Completing the square for a sum of exponentials

(a) A particle in three dimensions has H = −∇² + V with V = −12e^(−r) + 6e^(−3r) (ħ²/2m = 1). E₀ is its lowest energy. Bound E₀ from below by factorizing H, and from above by a trial state.
(b) As in (a), with V = −20e^(−r) + 6e^(−3r).

Bounds are rounded outwards (lower ones down, upper ones up). Gaps, and the percentages by which bounds miss, come from the rounded numbers as printed.

(a) The ground state has no node, so work among s states. On u = rψ, with u(0) = 0, H acts as −u″ + Vu. Put z = 1 − e^(−r) ∈ (0, 1), so that z′ = 1 − z and V = −6 − 6z + 18z² − 6z³.

For real W(r), integrating ‖u′ + Wu‖² by parts gives H = A†A + U, with A = d/dr + W and U = V + W′ − W² (it is enough to treat u that vanish near r = 0). As A†A ≥ 0, E₀ ≥ inf U, and a number lies under U if the difference can be written with no negative term.

With W = a/z, U = −(a² + a)/z² + a/z − 6 − 6z + 18z² − 6z³, and inf U is largest near a = −0.306. For W = −1/(2z),
  W′ = 1/(2z²) − 1/(2z) and W² = 1/(4z²)
  U = 1/(4z²) − 1/(2z) − 6 − 6z + 18z² − 6z³
  z²(U + 23/4) = 1/4 − z/2 − z²/4 − 6z³ + 18z⁴ − 6z⁵ = (z − 3/8)²[z²(27/2 − 6z) + 159z/32 + 101/64] + (115/4096 − 31z/2048) ≥ 0
so E₀ ≥ −23/4 = −5.75.

With W = a/z + bz, U = −(a² + a)/z² + a/z − 2ab + b − 6 − (b + 6)z + (18 − b²)z² − 6z³, and inf U is largest near a = −0.857 and b = 2.46. For W = 49z/20 − 17/(20z),
  W′ = 17/(20z²) − 17/(20z) + 49/20 − 49z/20 and W² = 289/(400z²) − 833/200 + 2401z²/400
  U = 51/(400z²) − 17/(20z) + 123/200 − 169z/20 + 4799z²/400 − 6z³
  z²(U + 129/50) = 51/400 − 17z/20 + 639z²/200 − 169z³/20 + 4799z⁴/400 − 6z⁵ = (z − 5/12)²[(1 − z)[6(z − 1/8)² + 583/1200 + 201z/400] + 1373/57600] + (1/16)(z − 169/288)² + 499/409600 ≥ 0
so E₀ ≥ −129/50 = −2.58.

Upper bound. The mean energy of any trial state is at least E₀. The state u = z e^(−ar) has ⟨zⁿ⁺¹⟩/⟨zⁿ⟩ = (n + 3)/(2a + n + 3), and kinetic energy a(a + 1). So ⟨H⟩ = a(a + 1) − 6 − 18/(2a + 3) + 108/((a + 2)(2a + 3)) − 180/((a + 2)(2a + 3)(2a + 5)), which has a minimum near a = 0.804, and a = 1 gives E₀ ≤ 2 − 6 − 18/5 + 36/5 − 12/7 = −74/35 < −2.114.

A more flexible state does better. Take u = (1 + 11z/3)φ with φ = z e^(−7r/6), so that u′/φ = 1/z + 31/6 − 209z/18. Averaging over the normalized φ², ⟨zⁿ⁺¹⟩/⟨zⁿ⟩ = 3(n + 3)/(3n + 16), so ⟨1/z²⟩ = 65/9, ⟨1/z⟩ = 13/6, ⟨z⟩ = 9/16, ⟨z²⟩ = 27/76, ⟨z³⟩ = 405/1672, ⟨z⁴⟩ = 729/4180 and ⟨z⁵⟩ = 2187/16720. Then
  norm = ⟨1 + 22z/3 + 121z²/9⟩ = 1 + 33/8 + 363/76 = 1505/152
  kinetic = ⟨1/z² + 31/(3z) + 125/36 − 6479z/54 + 43681z²/324⟩ = 65/9 + 403/18 + 125/36 − 6479/96 + 2299/48 = 1295/96
  potential = ⟨−6 − 50z − 320z²/3 + 136z³/3 + 198z⁴ − 242z⁵/3⟩ = −6 − 225/8 − 720/19 + 2295/209 + 6561/190 − 8019/760 = −30981/836
and E₀ ≤ (1295/96 − 30981/836)/(1505/152) < −2.380.

So −2.580 ≤ E₀ ≤ −2.380, a gap of 8.3% of the binding energy. Numerically (uncertified) E₀ ≈ −2.4008. On the same scale the lower bounds −5.750 and −2.580 miss it by 140% and 7.5%, and the upper bounds −2.114 and −2.380 by 12% and 0.87%. In the numerical state, and for the last W, ⟨A†A⟩ makes up 8% of E₀ + 129/50 and ⟨U + 129/50⟩ the other 92%.

(b) Put z = 1 − e^(−r) ∈ (0, 1), so that z′ = 1 − z and V = −14 + 2z + 18z² − 6z³.

With W = a/z, U = −(a² + a)/z² + a/z − 14 + 2z + 18z² − 6z³, and inf U is largest near a = −0.345. For W = −1/(2z),
  W′ = 1/(2z²) − 1/(2z) and W² = 1/(4z²)
  U = 1/(4z²) − 1/(2z) − 14 + 2z + 18z² − 6z³
  z²(U + 11) = 1/4 − z/2 − 3z² + 2z³ + 18z⁴ − 6z⁵ = z(z − 1/3)²[z(14 − 6z) + 12] + (31/9)(z − 33/124)² + 3/496 ≥ 0
so E₀ ≥ −11.

With W = a/z + bz, U = −(a² + a)/z² + a/z − 2ab + b − 14 + (2 − b)z + (18 − b²)z² − 6z³, and inf U is largest near a = −0.794 and b = 3.29. For W = 13z/4 − 3/(4z),
  W′ = 3/(4z²) − 3/(4z) + 13/4 − 13z/4 and W² = 9/(16z²) − 39/8 + 169z²/16
  U = 3/(16z²) − 3/(4z) − 47/8 − 5z/4 + 119z²/16 − 6z³
  z²(U + 63/10) = 3/16 − 3z/4 + 17z²/40 − 5z³/4 + 119z⁴/16 − 6z⁵ = (z − 3/8)²[(1 − z)(81/64 + 49z/16 + 6z²) + 321/5120] + (33/2240)(z − 7/32)² + 37z²/2240 ≥ 0
so E₀ ≥ −63/10 = −6.3.

Upper bound. The state u = z e^(−ar) has ⟨zⁿ⁺¹⟩/⟨zⁿ⟩ = (n + 3)/(2a + n + 3), and kinetic energy a(a + 1). So ⟨H⟩ = a(a + 1) − 14 + 6/(2a + 3) + 108/((a + 2)(2a + 3)) − 180/((a + 2)(2a + 3)(2a + 5)), which has a minimum near a = 1.19, and a = 1 gives E₀ ≤ 2 − 14 + 6/5 + 36/5 − 12/7 = −186/35 < −5.314.

A more flexible state does better. Take u = (1 + 17z/4)φ with φ = z e^(−7r/4), so that u′/φ = 1/z + 23/4 − 255z/16. Averaging over the normalized φ², ⟨zⁿ⁺¹⟩/⟨zⁿ⟩ = 2(n + 3)/(2n + 13), so ⟨1/z²⟩ = 99/8, ⟨1/z⟩ = 11/4, ⟨z⟩ = 6/13, ⟨z²⟩ = 16/65, ⟨z³⟩ = 32/221, ⟨z⁴⟩ = 384/4199 and ⟨z⁵⟩ = 256/4199. Then
  norm = ⟨1 + 17z/2 + 289z²/16⟩ = 1 + 51/13 + 289/65 = 609/65
  kinetic = ⟨1/z² + 23/(2z) + 19/16 − 5865z/32 + 65025z²/256⟩ = 99/8 + 253/8 + 19/16 − 17595/208 + 13005/208 = 4809/208
  potential = ⟨−14 − 117z − 1743z²/8 + 1465z³/8 + 2193z⁴/8 − 867z⁵/8⟩ = −14 − 54 − 3486/65 + 5860/221 + 6192/247 − 1632/247 = −84702/1105
and E₀ ≤ (4809/208 − 84702/1105)/(609/65) < −5.713.

So −6.300 ≤ E₀ ≤ −5.713, a gap of 10% of the binding energy. Numerically (uncertified) E₀ ≈ −5.7435. On the same scale the lower bounds −11.000 and −6.300 miss it by 92% and 9.7%, and the upper bounds −5.314 and −5.713 by 7.5% and 0.53%. In the numerical state, and for the last W, ⟨A†A⟩ makes up 19% of E₀ + 63/10 and ⟨U + 63/10⟩ the other 81%.